At³⁷⁺ with a weaker or stronger exclusion principle

At³⁷⁺ (cadmium-like astatine) has 48 electrons and a fixed nucleus, with H = Σᵢ(−½∇ᵢ² − 85/rᵢ) + W (continuum, nonrelativistic, atomic units), where W sums 1/rᵢⱼ over 1128 pairs. Suppose that the electrons were fermions with g spin states: g = 2 is the real case, and g = 48 has the same lowest energy as bosons. Bound the lowest energy E(g) for g = 1, 2, 4, 5, 6 and 48.

Bounds on energies and on their ratios are rounded outwards (lower ones down, upper ones up). Gaps and percentages come from the printed numbers.

Without W, shell n holds gn² particles at −3612.5/n²:

g | shell populations | Σ 1/(2n²) | E(g) ≥
1 | 1, 4, 9, 16, 18 | 59/25 | −17051
2 | 2, 8, 18, 20 | 29/8 | −26191
4 | 4, 16, 28 | 50/9 | −40139
5 | 5, 20, 23 | 113/18 | −45357
6 | 6, 24, 18 | 7 | −50575
48 | 48 | 24 | −173400

Smearing the 48 electrons to Gaussians of width s lowers their repulsion, and their difference from a screening charge (charges q shaped like exp(−r²/a²)) has a positive Coulomb energy. Dropping that square gives Onsager's inequality W ≥ Σᵢu(rᵢ) − D, with u(r) = maxₛ[Σq erf(r/√(a² + s²))/r − 1/(√(2π)s)] and D = ΣΣqq′/√(π(a² + a′²)). That leaves independent electrons, whose lowest levels we add up. This holds for every g, with g(2l + 1) places in each level of −½∇² − 85/r + u.

For g = 1, (q, a) = (1.7, 0.027), (5.6, 0.076), (15.5, 0.19), (25.1, 0.47) gives D ≤ 3314.63 and, per electron, the lower bounds 1s −3350.66, 2s −682.97, 2p³ −674.06, 3s −231.42, 3p³ −226.09, 3d⁵ −215.55, 4s −99.15, 4p³ −96.15, 4d⁵ −90.29, 4f⁷ −81.98, 5s −51.43, 5p³ −49.81, 5d⁵ −46.69, 5f⁷ −42.39, 5g² −37.29, so E(1) ≥ −10261.78 − 3314.63 ≥ −13577. Hartree–Fock for 1s 2s 2p³ 3s 3p³ 3d⁵ 4s 4p³ 4d⁵ 4f⁷ 5s 5p³ 5d⁵ 5f⁷ 5g² gives E(1) ≤ −13432.

For g = 2, (q, a) = (1.6, 0.017), (5.7, 0.047), (15.9, 0.12), (24.7, 0.31) gives D ≤ 5181.16 (the unrounded sum of self-energies near 60.1, 276, 840, 785 and cross terms near 206, 237, 144, 794, 507, 1333) and, per electron, the lower bounds 1s² −3212.13, 2s² −597.59, 2p⁶ −579.90, 3s² −188.21, 3p⁶ −179.60, 3d¹⁰ −163.24, 4s² −80.58, 4p⁶ −76.63, 4d¹⁰ −69.33, 4f² −59.84, so E(2) ≥ −15619.18 − 5181.16 ≥ −20801. Hartree–Fock for [Kr] 4d¹⁰ 4f² gives E(2) ≤ −20496.

For g = 4, (q, a) = (3, 0.014), (12.1, 0.049), (21.4, 0.14), (11.5, 0.22) gives D ≤ 8219.92 and, per electron, the lower bounds 1s⁴ −3014.52, 2s⁴ −498.41, 2p¹² −468.08, 3s⁴ −148.72, 3p¹² −137.05, 3d¹² −116.21, so E(4) ≥ −23302.68 − 8219.92 ≥ −31523. Hartree–Fock for 1s⁴ 2s⁴ 2p¹² 3s⁴ 3p¹² 3d¹² gives E(4) ≤ −30945.

For g = 5, (q, a) = (2.2, 0.011), (3.7, 0.025), (16.1, 0.058), (25.9, 0.18) gives D ≤ 9180.85 and, per electron, the lower bounds 1s⁵ −2940.30, 2s⁵ −474.43, 2p¹⁵ −438.67, 3s⁵ −144.37, 3p¹⁵ −132.11, 3d³ −111.73, so E(5) ≥ −26692.39 − 9180.85 ≥ −35874. Hartree–Fock for 1s⁵ 2s⁵ 2p¹⁵ 3s⁵ 3p¹⁵ 3d³ gives E(5) ≤ −35188.

For g = 6, (q, a) = (2.6, 0.011), (4.1, 0.024), (19.5, 0.06), (21.3, 0.18) gives D ≤ 10207.21 and, per electron, the lower bounds 1s⁶ −2876.31, 2s⁶ −450.93, 2p¹⁸ −411.06, 3s⁶ −140.34, 3p¹² −127.58, so E(6) ≥ −29735.52 − 10207.21 ≥ −39943. Hartree–Fock for 1s⁶ 2s⁶ 2p¹⁸ 3s⁶ 3p¹² gives E(6) ≤ −39146.

For g = 48, (q, a) = (5.9, 0.0074), (26.2, 0.016), (15.8, 0.032) gives D ≤ 48257.61 (the unrounded sum of self-energies near 1877, 17116, 3112 and cross terms near 9895, 3203, 13056) and, per electron, the lower bounds 1s⁴⁸ −1569.63, so E(48) ≥ −75342.24 − 48257.61 ≥ −123600. Hartree–Fock for 1s⁴⁸ gives E(48) ≤ −119400. By hand, 48 copies of exp(−ζr) with ζ = 85 − 5 × 47/16 = 70.3125 give −48ζ²/2 ≤ −118652.

Each gap, split by evaluating the steps in the determinant, against its exchange and self-interaction energy X (uncertified):

g | gap | gap/upper bound's size | smearing loss | dropped square | the rest | X | gap/X
1 | 145 | 1.1% | 53 | 90 | 2 | 257 | 0.56
2 | 305 | 1.5% | 134 | 169 | 2 | 322 | 0.95
4 | 578 | 1.9% | 261 | 313 | 4 | 411 | 1.4
5 | 686 | 1.9% | 307 | 374 | 5 | 433 | 1.6
6 | 797 | 2.0% | 357 | 433 | 7 | 462 | 1.7
48 | 4200 | 3.5% | 1670 | 2496 | 34 | 1022 | 4.1

Thomas–Fermi theory would make E proportional to g^(2/3), which ratios of the bounds can test.

g | (g/2)^(2/3) | E(g)/E(2), certified | that scaling is
1 | 0.630 | 0.645 to 0.663 | too small
4 | 1.587 | 1.487 to 1.539 | too large
5 | 1.842 | 1.691 to 1.751 | too large
6 | 2.080 | 1.881 to 1.949 | too large
48 | 8.320 | 5.740 to 6.031 | too large

So the exclusion principle costs At³⁷⁺ between 98599 and 103104 hartree.